Bounds on ground-state correlations in the pair-hopping model on the face-centred cubic lattice at n = 7/6

Spin-½ electrons move on an infinite three-dimensional lattice. The bond vectors, in the lattice basis, are (1,0,0), (0,1,0), (0,0,1), (1,0,−1), (1,−1,0), (0,1,−1). Each site has twelve bonds.

  H = Σ_bonds [−t T_ij − W P_ij],

with T_ij = Σ_σ (c†_iσ c_jσ + h.c.), n_i = n_i↑ + n_i↓ and P_ij = c†_i↑ c†_i↓ c_j↓ c_j↑ + h.c. Here t = 1 and W = −1. There are n = 7/6 electrons per site, and e is the ground-state energy per site. What can be proved about ⟨S(000)·S(010)⟩ and ⟨d(000)⟩, with d_i = n_i↑ n_i↓ and S_i the spin at i, and about other local means, in any ground state averaged over the translations and point symmetries of H? Sites are named by position, so 100 is the site at (1,0,0).

Bounds and proved ranges are rounded outwards (lower ends down, upper ends up). Percentages and ratios come from the printed numbers.

Averaging also over spin rotations changes none of the means bounded here. The state's expectation values (moments) have the given density, and obey four more kinds of constraint. Minimizing and maximizing a mean over all symmetric moments that do so is a semidefinite program, whose dual certifies the range.

Positivity: ⟨O†O⟩ ≥ 0 for every O on one bond, and for all linear combinations of the following. Operators are taken from windows: those of radius 0 and 1, counted in bonds, around the sites 001 010 011 100 101 110 hold 6 and 38 sites. The largest supplies c_i; b_i. That of radius 0 supplies S_i; {n_i, n_i²}; c_i c_i; c†_i c_j; c_i c_j; ñ_i c_j; S_i c_j; c†_i c_j c_j; S_i S_j; S_i c_l; ñ_i c_l. Here a pair i, j is a bond; l is two bonds from i; ñ_i = n_i − 1; b_iσ = (2n_i,−σ − 1)c_iσ. Adjoints and all spin components are included. Positivity is also imposed for all O on the sites 000 001 010 100. These involve 294 moments and give e ≥ −3.302.

Energy: a ground state lies below every trial state. Uncorrelated sites, filled at random, have energy 0. A Hartree–Fock state with no appreciable local spins and about equal densities on all sites gives e ≤ −2.287. Separate rods holding 13/24 of the bonds, in matrix-product states of bond dimension 50, give e ≤ −1.691. So the moments' energy is held below −2.287.

Stationarity: ⟨[H, O]⟩ = 0 for every number-conserving O. A search among O of low degree gave no independent equations with no new moments.

Stability: the state is a ground state of H − μN for some chemical potential μ, so ⟨O†[H − μN, O]⟩ ≥ 0. This is imposed for linear combinations of one-site operators from the window of radius 0. Since μ is unknown, they have to conserve N. For Hermitian O it is the sum rule ⟨[O, [H, O]]⟩ ≥ 0, and with X_ij = Σ_σ (c†_iσ c_jσ + h.c.) n_i,−σ:
  O = n(000) gives 12⟨T(000,001)⟩ − 48⟨P(000,001)⟩ ≥ 0;
  O = d(000) gives −12⟨P(000,001)⟩ + 12⟨X(000,001)⟩ ≥ 0;
  O = Sᶻ(000) gives 3⟨T(000,001)⟩ ≥ 0.

The table has the proved ranges as constraints are added, and then as some are weakened again.
constraints | ⟨S(000)·S(010)⟩ | ⟨d(000)⟩ | seconds
single bonds and energy | −0.617 to 0.155 | 0.166 to 0.584 | <0.1
positivity and energy | −0.144 to 0.109 | 0.206 to 0.572 | 10
+ stationarity | −0.144 to 0.109 | 0.206 to 0.572 | 10
+ stability | −0.144 to 0.109 | 0.206 to 0.572 | 10
no energy ceiling | −0.209 to 0.209 | 0.166 to 0.584 | 7
no energy ceiling and no stability | −0.209 to 0.209 | 0.166 to 0.584 | 6
For ⟨S(000)·S(010)⟩, stationarity leaves the range as it is. With no ceiling it is 1.7 times as wide. For ⟨d(000)⟩, stationarity leaves the range as it is. With no ceiling it is 1.1 times as wide.

With all constraints, the proved ranges are these, beside uncertified values.
mean | bonds apart | proved range | best trial state
⟨d(000)⟩ | 0 | 0.206 to 0.572 | 0.340
⟨T(000,010)⟩ | 1 | 0.113 to 0.445 | 0.401
⟨T(001,110)⟩ | 2 | −0.685 to 0.565 | −0.331
⟨S(000)·S(010)⟩ | 1 | −0.144 to 0.109 | −0.015
⟨S(001)·S(110)⟩ | 2 | −0.390 to 0.147 | −0.010
⟨n(000) n(010)⟩ | 1 | 1.111 to 1.748 | 1.341
⟨n(001) n(110)⟩ | 2 | 0.690 to 2.108 | 1.347
⟨P(000,010)⟩ | 1 | −0.268 to 0.064 | 0.020

The sign of the spin correlation is left open for ⟨S(000)·S(010)⟩ and ⟨S(001)·S(110)⟩. The energy itself is known to 44% of the 2.287 gained over the uncorrelated sites: −3.302 ≤ e ≤ −2.287.